Weighted Anderson clusters for the spin-½ Heisenberg ladder with decorated rungs

Each cell n ∈ ℤ has spins aₙ, bₙ and cₙ of length ½ (ħ = 1), and

H = Σₙ [aₙ·aₙ₊₁ + cₙ·cₙ₊₁ + 1.5 (aₙ·bₙ + bₙ·cₙ)].

Bound the ground-state energy per cell, e, by sharing each coupling among its copies in a finite cluster, equally and then optimally.

Gaps and percentage ranges come from the printed, rounded bounds, and the ranges are rounded outwards (lower ends down, upper ends up).

If the translates of K add up to H, then e is at least K's lowest level. All bounds are verified and rounded outwards. On the consecutive sites c₁, a₂, b₂, c₂, a₃ (written c₁…a₃), equal shares give

K = a₂·a₃ + c₁·c₂ + (3/2) (a₂·b₂ + b₂·c₂).

The sectors of K begin at −2.3461 for total spin ½ (5 multiplets), −1.25 for 3/2 (4) and 1.25 for 5/2 (1). The lowest is a root of 16λ³ + 36λ² − 10λ − 15. So e ≥ −2.347.

On a₁…a₃, equal shares give

K = (1/2) (a₁·a₂ + a₂·a₃) + c₁·c₂ + (3/4) (a₁·b₁ + a₂·b₂ + b₁·c₁ + b₂·c₂).

The sectors of K begin at −2.2223 for total spin ½ (14 multiplets), −1.602 for 3/2 (14), −0.357 for 5/2 (6) and 1.25 for 7/2 (1). So e ≥ −2.223.

The lowest multiplet has ⟨a₁·a₂⟩ = −0.28 and ⟨a₂·a₃⟩ = −0.37; ⟨a₁·b₁⟩ = −0.59 and ⟨a₂·b₂⟩ = −0.49; ⟨b₁·c₁⟩ = −0.337 and ⟨b₂·c₂⟩ = −0.364. To first order, moving part of a positive coupling to a copy with a higher mean raises the level, though the joint optimum need not follow this for every copy. Optimizing and rounding gives

K = 0.5 a₁·a₂ + 0.5 a₂·a₃ + c₁·c₂ + 0.25 a₁·b₁ + 1.25 a₂·b₂ + 0.5 b₁·c₁ + b₂·c₂.

The sectors of K begin at −2.2032 for total spin ½, −1.883 for 3/2, −0.717 for 5/2 and 1.25 for 7/2. So e ≥ −2.204. This cluster's −2.203 in the table below uses the shares before rounding.

Matrix-product states of bond dimension χ give e ≤ −1.772 (χ = 2), −1.959 (χ = 4), −1.987 (χ = 8), −1.994 (χ = 16) and −1.995 (χ = 32 to 48). For 12 of the 26 clusters tried, picked by their results, the table has the lower bound with equal shares, that level's total spin, and the bound with optimized shares. A gap is the distance to −1.995 as a fraction of |e| ≈ 1.995.

cluster | spins | states | equal shares | total spin | gap | optimized | gap | time
c₁…a₃ | 5 | 32 | −2.347 | ½ | 18% | −2.347 | 18% | 0.02 s
a₁…c₂ | 6 | 64 | −2.347 | 0 | 18% | −2.347 | 18% | 0.02 s
a₁…a₃ | 7 | 128 | −2.223 | ½ | 11% | −2.203 | 10% | 0.06 s
c₁…a₄ | 8 | 256 | −2.207 | 0 | 11% | −2.132 | 6.9% | 0.07 s
a₁…c₃ | 9 | 512 | −2.099 | ½ | 5.2% | −2.069 | 3.7% | 0.04 s
a₁…a₄ | 10 | 1024 | −2.139 | 0 | 7.2% | −2.069 | 3.7% | 0.1 s
b₁…b₄ | 10 | 1024 | −2.262 | 0 | 13% | −2.109 | 5.7% | 0.1 s
c₁…c₄ | 10 | 1024 | −2.139 | 0 | 7.2% | −2.069 | 3.7% | 0.2 s
c₁…a₅ | 11 | 2048 | −2.113 | ½ | 5.9% | −2.057 | 3.1% | 0.1 s
a₁…c₄ | 12 | 4096 | −2.105 | 0 | 5.5% | −2.051 | 2.8% | 0.4 s
a₁…a₅ | 13 | 8192 | −2.080 | ½ | 4.3% | −2.039 | 2.2% | 0.7 s
c₁…a₆ | 14 | 16384 | −2.102 | 0 | 5.4% | −2.037 | 2.1% | 4 s

So −2.037 ≤ e ≤ −1.995. The lower bound comes from the row c₁…a₆, whose shares are listed below. Optimized, a₁…c₃ already beats the −2.080 of 13 spins with equal shares. The cluster b₁…b₄, which cuts a₁·a₂, c₀·c₁, a₁·b₁ on the left and a₄·a₅, c₃·c₄, b₄·c₄ on the right, leaves an optimized gap of 0.114, which is 1.5 times the 0.074 of a₁…a₄, which cuts a₀·a₁, c₀·c₁ on the left and a₄·a₅, c₃·c₄, a₄·b₄ on the right. On c₁…a₅ optimizing gains 0.056. With the rest kept equal, reweighting aₙ·aₙ₊₁ and cₙ·cₙ₊₁ alone recovers 69% of the unrounded gain; aₙ·bₙ and bₙ·cₙ alone, 36% (separate gains need not add up).

On c₁…a₆, the rounded shares below, listed from left to right, prove e ≥ −2.037. At the optimum, some state of the lowest level gives all copies of a term one mean. The means are uncertified.

term | copies' means at equal shares | new shares | common mean at the optimum | trial state
aₙ·aₙ₊₁ | −0.26, −0.34, −0.24, −0.56 | 0.21, 0.43, 0.29, 0.07 | −0.314 | −0.293
cₙ·cₙ₊₁ | −0.56, −0.24, −0.34, −0.26 | 0.07, 0.29, 0.43, 0.21 | −0.314 | −0.293
aₙ·bₙ | −0.59, −0.47, −0.47, −0.34 | 0.1, 0.6, 0.65, 0.15 | −0.469 | −0.470
bₙ·cₙ | −0.34, −0.47, −0.47, −0.59 | 0.15, 0.64, 0.61, 0.1 | −0.469 | −0.470

The classical energy is −1.25, so fluctuations deepen it by 59.6 to 63.0%. Linear spin-wave theory gives −1.9059, above [−2.037, −1.995].

With coupling J on aₙ·bₙ and bₙ·cₙ, the cluster a₁…a₃ has these rounded best shares. The upper bounds use χ ≤ 16.

J | equal-share bound | shares of aₙ·aₙ₊₁ | aₙ·bₙ | bₙ·cₙ | e ≥ | e ≤
0.375 | −1.390 | 0.5, 0.5 | 0, 0.375 | 0.25, 0.125 | −1.354 | −1.043
0.75 | −1.613 | 0.5, 0.5 | 0, 0.75 | 0.25, 0.5 | −1.582 | −1.321
2.25 | −2.916 | 0.4, 0.6 | 0.4, 1.85 | 0.6, 1.65 | −2.902 | −2.713
3 | −3.636 | 0.4, 0.6 | 0.6, 2.4 | 0.8, 2.2 | −3.623 | −3.446